A one-dimensional mixture of one Bose gas and three Fermi gases with contact repulsion

Spinless particles fill an infinite line, with ħ = 1, total density 1 and pair potentials λc δ(x − x′). We bound the ground-state energy per particle, E, at λ = 0.02, 0.2, 1 and 5.

Species | Density | Mass | c with A | c with B | c with C | c with D
A (boson) | 0.1 | 1 | 4 | 4 | 1 | 0
B (fermion) | 0.2 | 1 | 4 | – | 2 | 0
C (fermion) | 0.4 | 1 | 1 | 2 | – | 1
D (fermion) | 0.3 | 1 | 0 | 0 | 1 | –

Bounds on E and e(γ) are rounded outwards (lower ones down, upper ones up). Gaps come from the printed numbers.

A Lieb–Liniger gas of density n, inverse mass μ and coupling g has the energy density μn³e(γ)/2, with γ = g/(μn). Here e rises from γ at weak coupling to π²/3, and is enclosed from its integral equation, at the unrounded γ. The lowest state of any symmetry is bosonic, so this is a lower bound for any set of species that share μ and g. Split H into such pieces, where the μ's of those that hold a species add to at most its 1/mass, and the g's of those that hold a pair to at most its λc. The pieces' energies add to a lower bound. Like fermions never meet, so their coupling counts as ∞.

λ | Piece | n | μ | g | γ | e(γ) ≥ | Energy
0.02 | ABC | 0.7 | 0.0076 | 0.02 | 3.76 | 1.533 | 0.00200
0.02 | AB | 0.3 | 0.038 | 0.06 | 5.26 | 1.811 | 0.00093
0.02 | BC | 0.6 | 0.0055 | 0.02 | 6.06 | 1.926 | 0.00114
0.02 | CD | 0.7 | 0.0062 | 0.02 | 4.61 | 1.701 | 0.00181
0.02 | B | 0.2 | 0.9489 | ∞ | ∞ | 3.289 | 0.01248
0.02 | C | 0.4 | 0.9807 | ∞ | ∞ | 3.289 | 0.10322
0.02 | D | 0.3 | 0.9938 | ∞ | ∞ | 3.289 | 0.04413
So E ≥ 0.1657.
0.2 | ABC | 0.7 | 0.076 | 0.2 | 3.76 | 1.533 | 0.0200
0.2 | AB | 0.3 | 0.38 | 0.6 | 5.26 | 1.811 | 0.0093
0.2 | BC | 0.6 | 0.055 | 0.2 | 6.06 | 1.926 | 0.0114
0.2 | CD | 0.7 | 0.062 | 0.2 | 4.61 | 1.701 | 0.0181
0.2 | B | 0.2 | 0.489 | ∞ | ∞ | 3.289 | 0.0064
0.2 | C | 0.4 | 0.807 | ∞ | ∞ | 3.289 | 0.0849
0.2 | D | 0.3 | 0.938 | ∞ | ∞ | 3.289 | 0.0416
So E ≥ 0.191.
1 | ABC | 0.7 | 0.33 | 1 | 4.33 | 1.6496 | 0.0934
1 | AB | 0.3 | 0.43 | 2.88 | 22.3 | 2.7750 | 0.0161
1 | BC | 0.6 | 0.239 | 1 | 6.97 | 2.0393 | 0.0526
1 | CD | 0.7 | 0.31 | 1 | 4.61 | 1.7013 | 0.0904
1 | A | 0.1 | 0.24 | 0.12 | 5.00 | 1.7688 | 0.0002
1 | B | 0.2 | 0.001 | ∞ | ∞ | 3.2898 | 0.00001
1 | C | 0.4 | 0.121 | ∞ | ∞ | 3.2898 | 0.0127
1 | D | 0.3 | 0.69 | ∞ | ∞ | 3.2898 | 0.0306
So E ≥ 0.296. Unused coupling: AB 0.12.
5 | ABC | 0.7 | 0.48 | 5 | 14.9 | 2.567 | 0.2113
5 | AB | 0.3 | 0.47 | 14.8 | 105 | 3.168 | 0.0201
5 | BC | 0.6 | 0.044 | 5 | 189 | 3.221 | 0.0153
5 | CD | 0.7 | 0.473 | 5 | 15.1 | 2.575 | 0.2089
5 | A | 0.1 | 0.05 | 0.2 | 40.0 | 2.984 | 0.0001
5 | B | 0.2 | 0.006 | ∞ | ∞ | 3.289 | 0.0001
5 | C | 0.4 | 0.003 | ∞ | ∞ | 3.289 | 0.0003
5 | D | 0.3 | 0.527 | ∞ | ∞ | 3.289 | 0.0234
So E ≥ 0.479. Unused coupling: AB 0.2.

From above, a group of species shares one Lieb–Liniger wavefunction, with μ averaged over its particles and g over its pairs. Groups that overlap are independent, and add the mean field λc n n′ for each two of their species. Separate domains divide the line; n is then the density inside one, and its energy is weighted by its share.

λ | Group | Domain (share) | n | μ | g | γ | e(γ) ≤ | Energy
0.02 | A | 1 (1) | 0.1 | 1 | 0.08 | 0.800 | 0.5372 | 0.00027
0.02 | B | 1 (1) | 0.2 | 1 | ∞ | ∞ | 3.290 | 0.01316
0.02 | C | 1 (1) | 0.4 | 1 | ∞ | ∞ | 3.290 | 0.10528
0.02 | D | 1 (1) | 0.3 | 1 | ∞ | ∞ | 3.290 | 0.04442
Mean field adds 0.00800, so E ≤ 0.1712.
0.2 | A | 1 (1) | 0.1 | 1 | 0.8 | 8.00 | 2.147 | 0.0011
0.2 | B | 1 (1) | 0.2 | 1 | ∞ | ∞ | 3.290 | 0.0132
0.2 | C | 1 (1) | 0.4 | 1 | ∞ | ∞ | 3.290 | 0.1053
0.2 | D | 1 (1) | 0.3 | 1 | ∞ | ∞ | 3.290 | 0.0444
Mean field adds 0.0800, so E ≤ 0.244.
1 | AB | 1 (1) | 0.3 | 1 | ∞ | ∞ | 3.290 | 0.0444
1 | C | 1 (1) | 0.4 | 1 | ∞ | ∞ | 3.290 | 0.1053
1 | D | 1 (1) | 0.3 | 1 | ∞ | ∞ | 3.290 | 0.0444
Mean field adds 0.3200, so E ≤ 0.515.
5 | AB | 1 (0.49) | 30/49 | 1 | ∞ | ∞ | 3.290 | 0.1850
5 | D | 1 (0.49) | 30/49 | 1 | ∞ | ∞ | 3.290 | 0.1850
5 | C | 2 (0.51) | 40/51 | 1 | ∞ | ∞ | 3.290 | 0.4048
So E ≤ 0.775.

Method | λ = 0.02 | λ = 0.2 | λ = 1 | λ = 5
E ≥, pieces of one species (0.03 s per λ) | 0.1631 | 0.163 | 0.164 | 0.164
E ≥, pieces of up to two species (0.07 s) | 0.1653 | 0.187 | 0.275 | 0.423
E ≥, pieces of up to three species (0.08 s) | 0.1657 | 0.191 | 0.296 | 0.479
E ≥, pieces of up to four species (0.08 s) | 0.1657 | 0.191 | 0.296 | 0.479
E ≤, all independent | 0.1712 | 0.244 | 0.565 | 2.165
E ≤, one group | 1.6450 | 1.645 | 1.645 | 1.645
E ≤, all apart | 1.2621 | 1.380 | 1.520 | 1.614
E ≤, best grouping | 0.1712 | 0.244 | 0.515 | 0.775
best gap/upper bound | 3.2% | 22% | 43% | 38%